The Hartree–Fock weight in cyanuric chloride, from energy moments

Cyanuric chloride, C₃Cl₃N₃, has the SMILES Clc1nc(Cl)nc(Cl)n1, whose order numbers its heavy atoms. It is held planar, with these (y, z) in Å and their images under y → −y: Cl1 (−2.59, 1.49), C2 (−1.11, 0.64), N3 (−1.19, −0.69), C4 (0, −1.28), Cl5 (0, −2.99), N9 (0, 1.37). Ĥ is the Coulomb Hamiltonian of 12 π electrons (78 more are frozen) in 9 orbitals: π₁² π₂² π₃² π₄² π₅² π₆² of Hartree–Fock (RHF) in cc-pVDZ, and the 3 virtual π combinations closest to the STO-3G space. Its rounded integrals define a finite-basis problem, not the continuum one. Energies are in mEh, with totals counted from E(RHF) = −1655.469 Eh. The Fock levels are π₁ −683, π₂ −561, π₃ −561, π₄ −485, π₅ −442 (32% on N9), π₆ −441 (25% each on N3 and N6), π₇ 130 (31% each on C2 and C7), π₈ 132 (42% on C4) and π₉ 351. Percentages are uncertified weights of orbitals on atoms and, below, of vectors in excitations i → a of the RHF determinant (only the largest are listed).

ψ is the lowest of 1292 ¹A₁ states (in C₂v), with energy E₀. Bound w = |⟨Φ|ψ⟩|², for the RHF determinant Φ, from its Lanczos coefficients a_k (diagonal) and b_k, which encode its energy moments, and a sharp floor under the second level. Bounds are rounded outwards. Widths are taken from the printed bounds; other table entries, intermediate steps and diagnostics use unrounded values.

As exceptions, (V/D)², the share of the variance and the share of the slack come from the printed numbers.

The second ¹A₁ level (44% π₆ → π₇), rounded down, is β = 274. A verified Cholesky factorization of Ĥ − β plus a rank-one term proves that only ψ lies below it (this step needs the whole matrix, and is not timed below). So w is Φ's whole weight below 274. These are the heaviest excitations in ψ, each with the norm V and mean energy D of its part of ĤΦ, and the first-order weight (V/D)² (all uncertified):
excitation | coupling V | energy D | (V/D)² | weight in ψ
π₅ π₆ → π₇ π₈ | 56 | 742 | 0.0057 | 0.011
π₆² → π₇² | 53 | 759 | 0.0049 | 0.0069
π₅² → π₈² | 52 | 766 | 0.0046 | 0.0066
π₁ π₆ → π₇ π₉ | 59 | 1260 | 0.0022 | 0.0057
π₁ π₅ → π₈ π₉ | 59 | 1265 | 0.0022 | 0.0057

Their V² make up 27% of the variance, b₁² = 239.70². With a₁ = 0, Cantelli's inequality gives w ≥ 274²/(274² + 239.70²) ≈ 0.566. Next, a₂ = 951.39, so the Ritz values are 475.695 ∓ √(475.695² + 239.70²) = −56.98 and 1008.37. As E₀ is below the first, averaging (Ĥ − 1008.37)² in Φ gives w ≤ (239.70² + 1008.37²)/1065.35² ≈ 0.947 (Gauss). For the other side, the pivots of the Lanczos matrix minus β start from d₁ = −274, with d₂ = 951.39 − 274 + 239.70²/274 = 887.1. Closing the chain with a* = β + b₂²/d₂ = 274 + 430.30²/887.1 = 482.7 makes β an eigenvalue, with the levels −81.5, 274 and 1241.6 (Gauss–Radau) and the lowest eigenvector (1, −0.3401, 0.2594). No spectrum with these moments has less weight below β (Chebyshev–Markov–Stieltjes), so w ≥ 1/(1 + 0.3401² + 0.2594²) ≈ 0.845.

Repeating this for 9 steps (5 ms to find a_k and b_k), the lowest levels also enclose E₀ (Lehmann, Ritz). The last column uses the uncertified w = 0.90563:
k | a_k | b_k | d_k | a* | E₀ ≥ | E₀ ≤ | w ≥ | w ≤ | width/(1 − w)
1 | 0 | 240 | −274 | 64 | −209.7 | 0 | 0.566 | 1 | 4.6
2 | 951 | 430 | 887 | 483 | −81.6 | −56.9 | 0.845 | 0.947 | 1.1
3 | 1260 | 702 | 777 | 907 | −71.9 | −65.5 | 0.887 | 0.924 | 0.39
4 | 1820 | 772 | 912 | 927 | −69.6 | −67.9 | 0.901 | 0.914 | 0.14
5 | 1639 | 723 | 712 | 1007 | −69.13 | −68.68 | 0.9044 | 0.9085 | 0.043
6 | 1907 | 1078 | 900 | 1567 | −69.04 | −68.87 | 0.9053 | 0.9070 | 0.018
7 | 2373 | 1147 | 806 | 1905 | −69.010 | −68.956 | 0.90552 | 0.90615 | 0.0067
8 | 2775 | 1164 | 870 | 1831 | −69.004 | −68.987 | 0.90558 | 0.90581 | 0.0024
9 | 2976 | 1382 | 1145 | 1943 | −69.0010 | −68.9954 | 0.905615 | 0.905696 | 0.00086

At k = 3, 50% of the slack is in the lower bound, whose spectrum puts 0.068 at 274. The true second level has 0.021, and the heaviest excited levels have 0.021 at 275 (44% π₆ → π₇), 0.0092 at 482 (34% π₄ → π₉) and 0.011 at 518 (26% π₄ → π₉), uncertified. Lowering β to 103 or 0 would leave w ≥ 0.811 or 0.510. Knowing E₀ = −69.00 would give Eckart's w ≥ 274/343.00 ≈ 0.798, and Gordon's w ≤ 1/(1 + (69.00/239.70)²) ≈ 0.924, and then [0.893, 0.911] at k = 2, [0.9029, 0.9072] at k = 3 and [0.90507, 0.90608] at k = 4.